Consistent marginals for a spin-½ Heisenberg strip with two sites and one square per cell

Each cell n ∈ ℤ has spins aₙ and bₙ of length ½ (ħ = 1), and

H = Σₙ [aₙ·bₙ + bₙ·aₙ₊₂ + aₙ·aₙ₊₁].

Bound the ground-state energy per cell, e, by requiring a cluster's density matrix to look translation invariant.

Gaps and percentages come from the printed, rounded numbers, unless stated otherwise.

On the consecutive sites b₁, a₂, b₂, a₃, b₃, a₄ (written b₁…a₄), sharing each term equally among its copies gives

K = (1/2) (a₂·b₂ + a₃·b₃ + b₁·a₃ + b₂·a₄ + a₂·a₃ + a₃·a₄),

whose translates add up to H. The sectors of K begin at −1 for total spin 0 (5 multiplets), −1.2149 for 1 (9), −0.559 for 2 (5) and 0.75 for 3 (1). The lowest is a root of 16λ³ + 16λ² − 5λ − 1. So e ≥ −1.2149 (bounds are verified and rounded outwards). Averaged over translations, the true state has the same reduced density matrix (marginal) on b₁…a₃ and b₂…a₄, and minimizing ⟨K⟩ under that condition raises the bound to −1.1620. To see what matters, each row below requires one more operator to have the same mean on all its copies in the cluster. Each was picked for its gain and simplicity, from up to 13 tried at that step.

operator | copies' means in the previous optimal density matrix | e ≥ | part of the full gain so far | lost if only this row is dropped (from unrounded values)
aₙ·bₙ | −0.49, −0.38 | −1.2089 | 11% | 86%
bₙ·aₙ₊₂ | −0.36, −0.54 | −1.1709 | 83% | 86%
bₙ·aₙ₊₁ | 0.230, 0.211, 0.230 | −1.1620 | 100% | 17%

The multipliers of these conditions add terms that cancel between translates. Rounded, they give the certificate

K′ = 0.1 a₂·b₂ + 0.9 a₃·b₃ + 0.9 b₁·a₃ + 0.1 b₂·a₄ + 0.5 a₂·a₃ + 0.5 a₃·a₄ + 0.3 b₁·a₂ − 0.6 b₂·a₃ + 0.3 b₃·a₄.

The sectors of K′ begin at −1.149 for total spin 0, −1.162903 for 1, −0.864 for 2 and 0.75 for 3. So e ≥ −1.1630. The last row's −1.1620 uses the multipliers before rounding, in a separate certificate.

Matrix-product states of bond dimension χ give e ≤ −0.948 (χ = 2), −1.067 (χ = 4), −1.080 (χ = 8), −1.086 (χ = 16) and −1.087 (χ = 32). The best product state found has −0.750, so the correlation energy is about 0.337. The table's three lower bounds impose no condition, equal means for the terms of H, and equal marginals. The gap from the third to −1.087 is given relative to the correlation energy.

best cluster tried of each length | states | no condition | terms of H | marginals | gap | time
b₁…a₃ | 16 | −1.617 | −1.617 | −1.617 | 157% | 0.3 s
b₁…b₃ | 32 | −1.346 | −1.25 | −1.25 | 48% | 0.02 s
b₁…a₄ | 64 | −1.2149 | −1.1709 | −1.1620 | 22% | 0.04 s
a₁…a₄ | 128 | −1.271 | −1.166 | −1.162 | 22% | 0.08 s
a₁…b₄ | 256 | −1.246 | −1.163 | −1.162 | 22% | 0.1 s
b₁…b₅ | 512 | −1.176 | −1.144 | −1.115 | 8.3% | 0.1 s
a₁…b₅ | 1024 | −1.207 | −1.141 | −1.115 | 8.3% | 0.7 s
a₁…a₆ | 2048 | −1.195 | −1.122 | −1.115 | 8.3% | 4 s

Hence −1.115 ≤ e ≤ −1.087. The lower bound comes from the marginals on a₁…b₅, by a separate certificate that is not printed. On a₁…a₆, operators outside H close 20% of the gap left at −1.122.

uncertified mean | optimum on 6 spins | on 11 | trial state
aₙ·bₙ | −0.439 | −0.411 | −0.397
bₙ·aₙ₊₂ | −0.439 | −0.411 | −0.397
aₙ·aₙ₊₁ | −0.284 | −0.293 | −0.293
bₙ·aₙ₊₁ | 0.223 | 0.225 | 0.224

The optimum has entropy 1.70 bits on b₁…a₄ but 2.03 on b₁…a₃, a drop that no translation-invariant state can have. On a₁…a₆ the drop is 1.0 bits.